Closed-walk bounds for the Γ-matrix Kitaev model on the triangle-decorated hyperhoneycomb lattice, K = (3, 1, 3, 3)

Eight-level systems, each with seven anticommuting Hermitian matrices Γ that square to 1, sit on the infinite hyperhoneycomb lattice with an extra site joined to both ends of every bond. Its 3D cell has ten sites (A1 to A4, B1, B2, C1 to C4), and A4(0,0,1) is A4 shifted by (0,0,1) cells. Each cell's 18 bonds form four symmetry classes:
class 1, K₁ = 3: A1–A4(0,0,1), A2–A3 (original bonds, making dimers)
class 2, K₂ = 1: A1–B1, A2–B2, A3–B2, A4–B1(0,0,−1) (making three-site paths)
class 3, K₃ = 3: A1–A2, A1–A2(0,1,0), A3–A4, A3–A4(1,0,0) (original bonds, making chains)
class 4, K₄ = 3: A1–C1, A1–C2, A2–C1, A2–C2(0,−1,0), A3–C3(1,0,0), A3–C4, A4–C3, A4–C4 (making chains)
A site uses a different Γ for each of its bonds in H = Σ K ΓᵢΓⱼ. Bound the ground-state energy per site, e, without assuming a flux sector.

Bounds are rounded outwards (lower ones down, upper ones up). Gaps come from the printed bounds.

Kitaev's mapping turns H into free Majorana fermions with conserved bond signs uᵢⱼ = −uⱼᵢ = ±1. For the best signs, e = −⟨|ε|⟩/2, averaged over the eigenvalues ε of Mᵢⱼ = iKuᵢⱼ. Row sums show |ε| ≤ 16. The moments μₙ = ⟨εⁿ⟩ count closed walks, and odd loops cancel against their reverses. Let w₁ be the mean product of iu around these loops, from −1 (π flux) to 1:
w₁: A1–A2–A3–A4(1,0,0)–A3(1,0,0)–A2(1,0,0)–A1(1,0,0)–A4(1,0,1)–A3(0,0,1)–A4(0,0,1), four decagons a cell
With ΣK² = 46 at A1, 2 at B1 and 18 at C1,
  μ₂ = 26
  μ₄ = 1726
  μ₆ = 687922/5
  μ₈ = 59492966/5
  μ₁₀ = 1078398074 + 472392w₁
  μ₁₂ = 503966632214/5 + 209742048w₁ + 93061224v
where −1 ≤ v ≤ 1 averages the 182 further loops a cell that 12 steps can trace.

Per cell, M maps the amplitudes of six B and C sites onto only four A sites, so 1/5 of the modes are zero in every sector. Leaving those out makes μ₀ = 4/5. Cauchy–Schwarz gives e ≥ −√(μ₀μ₂)/2 ≥ −2.2804. An even polynomial that touches t = |ε| from above at 3 and 9 uses more:
  124659 + 19035t² − 207t⁴ + t⁶ − 93312t = (t − 3)²(t − 9)²(171 + 24t + t²) ≥ 0.
Averaging gives 93312⟨|ε|⟩ ≤ 1874698/5 for any flux. So e ≥ −937349/466560 > −2.0091.

For a trial sector, take u = 1 along each bond as listed, but −1 on A2–A3, A4–B1(0,0,−1), A1–A2(0,1,0), A2–C1, A2–C2(0,−1,0), A3–C3(1,0,0), A3–C4 and A2(0,0,1)–C2(0,−1,1), repeated by (1,1,0), (1,0,−1) and (1,−1,0). Then w₁ = 0, and this sector has μ₄ = 1726 and μ₆ = 687922/5. Hölder's inequality gives e ≤ −√(μ₂³/μ₄)/2 ≤ −1.5955, and polynomials under |ε| of degree 8, 12 and 32 give −1.7706, −1.8308 and −1.8966. An uncertified band sum is −1.9121.

Any even polynomial above |ε| on [0, 16] bounds e from below once every loop is given its worst flux. A linear program picks one of each degree, and Sturm's theorem checks it. The last two columns describe the uncertified optimum, and like the gap they use the loop relations.
degree | loop types | e ≥ | with loop relations | relative gap to −1.8966 | touches at t | w₁
2 | 0 | −2.2804 | −2.2804 | 20% | 5.7 | –
4 | 0 | −2.1932 | −2.1932 | 16% | 5.3, 16.0 | –
6 | 0 | −2.0079 | −2.0079 | 5.9% | 3.2, 9.1 | –
8 | 0 | −1.9965 | −1.9965 | 5.3% | 3.1, 8.9, 16.0 | –
10 | 1 | −1.9548 | −1.9548 | 3.1% | 2.3, 6.9, 9.8 | 1
12 | 17 | −1.9516 | −1.9516 | 2.9% | 2.2, 6.8, 9.7, 16.0 | 1
14 | 92 | −1.9371 | −1.9368 | 2.1% | 1.9, 5.7, 8.7, 10.2 | 0.43
The 154 loop relations at degree 14 are among the linear inequalities that follow when two loops' signs fix that of a third.

The best lower bound is the table's entry for degree 14 with loop relations, from a separate polynomial that isn't printed. So −1.9368 ≤ e ≤ −1.8966. The 0.0402 between the bounds is too wide for this energy argument to fix the sign of w₁.